Closed-walk bounds for the Kitaev model on the bond-decorated martini lattice, K = (3, 2, 3)

Spins 1/2, with their three Pauli matrices Γ, sit on the infinite martini lattice with an extra site on every bond. Its 2D cell has ten sites (A1 to A3, B, C1 to C3, D1 to D3), and D2(0,1) is D2 shifted by (0,1) cells. Each cell's twelve bonds form three symmetry classes:
class 1, K₁ = 3: A1–C1, A1–C3, A2–C1, A2–C2, A3–C2, A3–C3 (making hexagons)
class 2, K₂ = 2: A1–D2, A2–D1, A3–D3 (making dimers)
class 3, K₃ = 3: B–D1, B–D2(0,1), B–D3(1,0) (making three-arm stars)
A site uses a different Γ for each of its bonds in H = Σ K ΓᵢΓⱼ. Bound the ground-state energy per site, e, without assuming a flux sector.

Bounds are rounded outwards (lower ones down, upper ones up), and any percentage after “over” down. Gaps come from the printed bounds.

Kitaev's mapping turns H into free Majorana fermions with conserved bond signs uᵢⱼ = −uⱼᵢ = ±1. For the best signs, e = −⟨|ε|⟩/2, averaged over the eigenvalues ε of Mᵢⱼ = iKuᵢⱼ. Row sums show |ε| ≤ 9. The moments μₙ = ⟨εⁿ⟩ count closed walks, and odd loops cancel against their reverses. Let w₁ be the mean product of iu around these loops, from −1 (π flux) to 1:
w₁: A1–C1–A2–C2–A3–C3, one hexagon a cell
With ΣK² = 22 at A1, 27 at B, 18 at C1 and 13 at D1,
  μ₂ = 93/5
  μ₄ = 2883/5
  μ₆ = 99579/5 + (4374/5)w₁
  μ₈ = 3637587/5 + (384912/5)w₁
  μ₁₀ = 137639163/5 + 4745790w₁

Per cell, M maps the amplitudes of six C and D sites onto only four A and B sites, so 1/5 of the modes are zero in every sector. Leaving those out makes μ₀ = 4/5. Cauchy–Schwarz gives e ≥ −√(μ₀μ₂)/2 ≥ −1.9288. An even polynomial that touches t = |ε| from above at 4 and 6 uses more:
  71424 + 9328t² − 128t⁴ + t⁶ − 48000t = (t − 4)²(t − 6)²(124 + 20t + t²) ≥ 0.
Averaging gives 48000⟨|ε|⟩ ≤ 176751 + (4374/5)w₁, which is at most 888129/5, at w₁ = 1. So e ≥ −296043/160000 > −1.8503.

For a trial sector, take u = 1 along each bond as listed, but −1 on A3–D3, repeated in every cell. Then w₁ = 1, and this sector has μ₄ = 2883/5 and μ₆ = 103953/5. Hölder's inequality gives e ≤ −√(μ₂³/μ₄)/2 ≤ −1.6703, and polynomials under |ε| of degree 8, 12, 16, 20 and 60 give −1.8206, −1.8415, −1.8435, −1.8441 and −1.8442. An uncertified band sum is −1.8442.

Any even polynomial above |ε| on [0, 9] bounds e from below once every loop is given its worst flux. A linear program picks one of each degree, and Sturm's theorem checks it. The last two columns describe the uncertified optimum, and unlike the others use that two loops' signs can fix a third's.
degree | loop types | e ≥ | relative gap to −1.8442 | touches at t | w₁
2 | 0 | −1.9288 | 4.6% | 4.8 | –
4 | 0 | −1.8872 | 2.3% | 4.5, 9.0 | –
6 | 1 | −1.8481 | 0.21% | 3.5, 6.3 | 1
8 | 1 | −1.8467 | 0.14% | 3.4, 6.2, 9.0 | 1
10 | 1 | −1.8446 | 0.022% | 3.2, 5.1, 6.5 | 1
12 | 1 | −1.8445 | 0.016% | 3.2, 5.0, 6.5, 9.0 | 1
14 | 1 | −1.8443 | 0.0054% | 3.0, 4.0, 5.6, 6.6 | 1
16 | 1 | −1.8443 | 0.0054% | 3.0, 3.9, 5.5, 6.6, 9.0 | 1
18 | 2 | −1.8443 | 0.0054% | 2.9, 3.6, 5.3, 6.2, 6.3, 6.6 | 1
20 | 4 | −1.8443 | 0.0054% | 2.9, 3.6, 5.3, 6.2, 6.6 | 1

The best lower bound is the table's entry for degree 14, from a separate polynomial that isn't printed. So −1.8443 ≤ e ≤ −1.8442. At degree 20, and using that two loops' signs can fix a third's, w₁ ≤ 0.99 would force e ≥ −1.8440, so over 99% of those hexagons have zero flux.